Temple's inequality for a well between two plateaus

(a) A particle on the line has H = −d²/dx² + V with V = 4 tanh⁴x − (1/2) tanh³x (ħ²/2m = 1). E₀ is its lowest energy. Enclose E₀ from the mean and variance of H in simple states, with a proved bound on the next level.
(b) As in (a), with V = 20 tanh⁴x − (1/2) tanh³x.

Bounds are rounded outwards (lower ones down, upper ones up), ρ is rounded down, and energy variances are rounded up. Gaps and percentages come from the rounded numbers as printed.

(a) Put t = tanh x ∈ (−1, 1), so that t′ = 1 − t² and V = 4t⁴ − t³/2, which tends to 9/2 on the left and 7/2 on the right.

Let E₁ be the bottom of the rest of the spectrum. The Rosen–Morse potential V₀ = 6t² − t/3 has levels eₙ = 6 − (2 − n)² − (1/36)/(2 − n)² while 2 − n > √6/6, and a continuum from 17/3. Since
  V − V₀ + 7/3 = 4t⁴ − t³/2 − 6t² + t/3 + 7/3 = 4(t² − t/16 − 3/4)² + (1 − t)(t/64 + 11/192) + 5/192 ≥ 0
min–max gives E₁ ≥ 179/36 − 7/3 = 95/36.

If E₁ ≥ ρ, then (H − E₀)(H − ρ) ≥ 0, so a state of mean energy η < ρ and variance σ² gives Temple's bounds η − σ²/(ρ − η) ≤ E₀ ≤ η. Take ρ = 13/5.

For ψ = φ = (sech x)^(7/5), (H − 7/5)ψ = (4t⁴ − t³/2 − 84t²/25)φ. Averaging over the normalized φ², (n + 14/5)⟨tⁿ⁺¹⟩ = n⟨tⁿ⁻¹⟩, so ⟨t²⟩ = 5/19, ⟨t³⟩ = 0, ⟨t⁴⟩ = 75/551, ⟨t⁵⟩ = 0, ⟨t⁶⟩ = 625/7163, ⟨t⁷⟩ = 0 and ⟨t⁸⟩ = 3125/50141. Then
  (ψ, (H − 7/5)ψ) = ⟨4t⁴ − t³/2 − 84t²/25⟩ = 300/551 − 84/95 = −936/2755
  ‖(H − 7/5)ψ‖² = ⟨16t⁸ − 4t⁷ − 2663t⁶/100 + 84t⁵/25 + 7056t⁴/625⟩ = 50000/50141 − 66575/28652 + 21168/13775 = 36363/172900
so η = 7/5 − 936/2755 = 2921/2755 and σ² = 36363/172900 − (936/2755)² < 0.0949. Thus E₀ ≥ 2921/2755 − 0.0949/(13/5 − 2921/2755) > 0.998.

So 0.998 ≤ E₀ ≤ 1.061, a gap of 6.1% of the zero-point energy (1.04). Numerically (uncertified) E₀ ≈ 1.0432. On the same scale the lower bound misses it by 4.3%, and the upper by 1.7%. Weinstein's η − σ, which is first order in σ, gives only E₀ ≥ 0.752 for this state.

(b) Put t = tanh x ∈ (−1, 1), so that t′ = 1 − t² and V = 20t⁴ − t³/2, which tends to 41/2 on the left and 39/2 on the right.

The Rosen–Morse potential V₀ = 12t² has levels eₙ = 12 − (3 − n)² while 3 − n > 0, and a continuum from 12. Since
  V − V₀ + 2 = 20t⁴ − t³/2 − 12t² + 2 = 20(t² − t/80 − 3/10)² + (1 − t)(t/320 + 49/320) + 3/64 ≥ 0
min–max gives E₁ ≥ 8 − 2 = 6.

Take ρ = 6.

For ψ = φ = sech³x, (H − 3)ψ = (20t⁴ − t³/2 − 12t²)φ. Averaging over the normalized φ², (n + 6)⟨tⁿ⁺¹⟩ = n⟨tⁿ⁻¹⟩, so ⟨t²⟩ = 1/7, ⟨t³⟩ = 0, ⟨t⁴⟩ = 1/21, ⟨t⁵⟩ = 0, ⟨t⁶⟩ = 5/231, ⟨t⁷⟩ = 0 and ⟨t⁸⟩ = 5/429. Then
  (ψ, (H − 3)ψ) = ⟨20t⁴ − t³/2 − 12t²⟩ = 20/21 − 12/7 = −16/21
  ‖(H − 3)ψ‖² = ⟨400t⁸ − 20t⁷ − 1919t⁶/4 + 12t⁵ + 144t⁴⟩ = 2000/429 − 9595/924 + 48/7 = 13633/12012
so η = 3 − 16/21 = 47/21 and σ² = 13633/12012 − (16/21)² < 0.555. Thus E₀ ≥ 47/21 − 0.555/(6 − 47/21) > 2.090.

So 2.090 ≤ E₀ ≤ 2.239, a gap of 6.7% of the zero-point energy. Numerically (uncertified) E₀ ≈ 2.2120. On the same scale the lower bound misses it by 5.5%, and the upper by 1.2%. Weinstein's η − σ, which is first order in σ, gives only E₀ ≥ 1.493 for this state.